Anticommutation bounds for the Kitaev–Ising model on an 11-site fragment of the honeycomb lattice

With Pauli matrices X, Y, Z on 11 sites, H is the sum of
−ZᵢZⱼ − XᵢXⱼ on i–j = 2–5, 3–4, 6–8, 7–9
−ZᵢZⱼ − YᵢYⱼ on i–j = 1–4, 6–7, 9–11
−2ZᵢZⱼ on i–j = 1–2, 4–6, 5–7, 9–10
Bound its lowest eigenvalue E₀.

Bounds, including those on the stars' eigenvalues, are rounded outwards (lower ones down, upper ones up). Percentages come from the printed bounds.

The 18 terms alone give E₀ ≥ −14×1 − 4×2 = −22. If strings P anticommute in pairs, (Σ cP)² = Σ c². Split H into such groups, and add up their minima:
  −X₂X₅ − 2Z₁Z₂ ≥ −√5
  −X₃X₄ − Y₁Y₄ − 2Z₄Z₆ ≥ −√6
  −X₆X₈ − Z₆Z₇ ≥ −√2
  −X₇X₉ − Y₉Y₁₁ − 2Z₉Z₁₀ ≥ −√6
  −Y₆Y₇ − 2Z₅Z₇ ≥ −√5
  the 6 terms left, one by one, ≥ −6
So E₀ ≥ −6×1 − 2×√5 − 2×√6 − √2 ≥ −16.786.

Halving some terms between two groups does better:
  −Z₂Z₅ ≥ −1
  −X₂X₅ − 2Z₁Z₂ ≥ −√5
  −Z₃Z₄ − 0.5Y₁Y₄ ≥ −√1.25
  −0.5X₃X₄ − Z₁Z₄ ≥ −√1.25
  −0.5X₃X₄ − 0.5Y₁Y₄ − Z₄Z₆ ≥ −√1.5
  −Z₆Z₈ ≥ −1
  −0.5X₆X₈ − Z₆Z₇ ≥ −√1.25
  −0.5X₆X₈ − 0.5Y₆Y₇ − Z₄Z₆ ≥ −√1.5
  −Z₇Z₉ − 0.5Y₉Y₁₁ ≥ −√1.25
  −0.5X₇X₉ − 0.5Y₆Y₇ − 2Z₅Z₇ ≥ −√4.5
  −0.5X₇X₉ − 0.5Y₉Y₁₁ − 2Z₉Z₁₀ ≥ −√4.5
  −Z₉Z₁₁ ≥ −1
So E₀ ≥ −3×1 − √5 − 4×√1.25 − 2×√1.5 − 2×√4.5 ≥ −16.401.

Or split H into stars, each with half of each of one site's bonds. Their lowest eigenvalues are at least −1.619 for {1,2,5}, −1 for {3,8,10,11} and −2.159 for {4,6,7,9}, so E₀ ≥ −17.493.

From above, take a stabilizer state with Z₂Z₅ = Z₃Z₄ = Z₆Z₈ = Z₇Z₉ = Z₁Z₄ = Z₆Z₇ = Z₉Z₁₁ = Z₁Z₂ = Z₄Z₆ = Z₉Z₁₀ = +1. Then Z₅Z₇ = Z₂Z₅·Z₁Z₄·Z₆Z₇·Z₁Z₂·Z₄Z₆ = +1. The other 7 terms average 0, as each anticommutes with one of these (X₂X₅ with Z₁Z₂, X₃X₄ with Z₁Z₄, X₆X₈ with Z₆Z₇, X₇X₉ with Z₆Z₇, Y₁Y₄ with Z₃Z₄, Y₆Y₇ with Z₆Z₈, Y₉Y₁₁ with Z₇Z₉). So E₀ ≤ −4×2 − 7×1 = −15.

A Lanczos vector on 2048 states certifies E₀ ≤ −15.89366. Relative to that upper bound, the groups are 3.2% off, the stars 10% and the stabilizer state 5.6%. A moment bound minimizes ⟨H⟩ requiring only ⟨O†O⟩ ≥ 0, for O in the span of 1 and:
  the 33 single Paulis (83 moments after symmetry): no gain over −22
  the 18 terms, knowing only which anticommute (Lovász): E₀ ≥ −16.284, 2.5% off
  the terms, with their true products (148 moments): E₀ ≥ −16.284, 2.5% off
  + all strings on a site or bond (423 moments, 0.1 s): E₀ ≥ −15.999, 0.66% off
  + products of touching terms (851 moments, 0.4 s): E₀ ≥ −15.8954, 0.011% off
  + products of any two terms (2407 moments, 7 s): E₀ ≥ −15.89367, <0.001% off

Uncertified means of each type of term:
term | Lovász | last relaxation | a ground state
ZZ on 2–5, 3–4, 6–8, … | 0.959 | 0.975 | 0.975
XX | 0.365 | 0.275 | 0.275
ZZ on 1–4, 6–7, 9–11 | 0.925 | 0.947 | 0.947
YY | 0.325 | 0.228 | 0.228
ZZ on 1–2, 4–6, 5–7, … | 0.905 | 0.921 | 0.921